Onsager's bound for 13 line charges in an anisotropic harmonic trap

13 classical line charges (or point vortices) move in a plane, each of charge q = 1. A pair at distance r has the energy −qq′ ln r, and the trap gives each particle (2x² + 3y²)/2. Enclose the lowest energy E₀.

Bounds are rounded outwards (lower ones down, upper ones up). Gaps come from the printed bounds.

Onsager's idea is to smear each charge over a disc of radius a. By Newton's theorem that can only lower the repulsions, and it adds the self-energy q²(1/8 − ½ ln a). The result is a charged fluid, whose energy is convex in its density, so it can't lie below the fluid's equilibrium.

The fluid. A uniform ellipse with charge Q = 13 and semi-axes X, Y has the inner field 2Q(x/X, y/Y)/(X + Y). To cancel the trap it needs X(X + Y) = 13 and Y(X + Y) = 26/3. So (X + Y)² = 65/3, X = 2.7928 and Y = 1.8619. Its energy is Q²[3/8 − ½ ln((X + Y)/2)] = 169[3/8 − ¼ ln(65/12)] = −8.006.

Smearing also raises a particle's trap energy by (5/8)qa². The two costs are least at a² = (2/5)q, when the disc has the fluid's density, and then total q²(3/8 − ½ ln a). So a = 0.6325, and with the unrounded a each particle costs 0.60407. Subtracting 7.853 gives E₀ ≥ −15.859.

The best of 300 numerical descents gives −15.859 ≤ E₀ ≤ −15.757. Smearing adds 1.300 to each of its second moments Σqx², which the table compares with the fluid's.
axis | fluid's edge | farthest particle | fluid's moment | crystal's | smeared crystal's
x | 2.79 | 2.28 | 25.35 | 24.30 | 25.60
y | 1.86 | 1.24 | 11.27 | 9.800 | 11.10

Overlapping discs account for 14.4% of the gap (uncertified, from unrounded values): 18 pairs within 1.26, the closest at 1.02. The rest is the smeared crystal's energy above the fluid's. Relative to Σq² = 13, the gap is 0.78%. Other shapes, each at its best size, do no better:
smearing | lower bound | gap
hollow rings | −16.487 | 5.6%
Gaussian clouds | −16.110 | 2.7%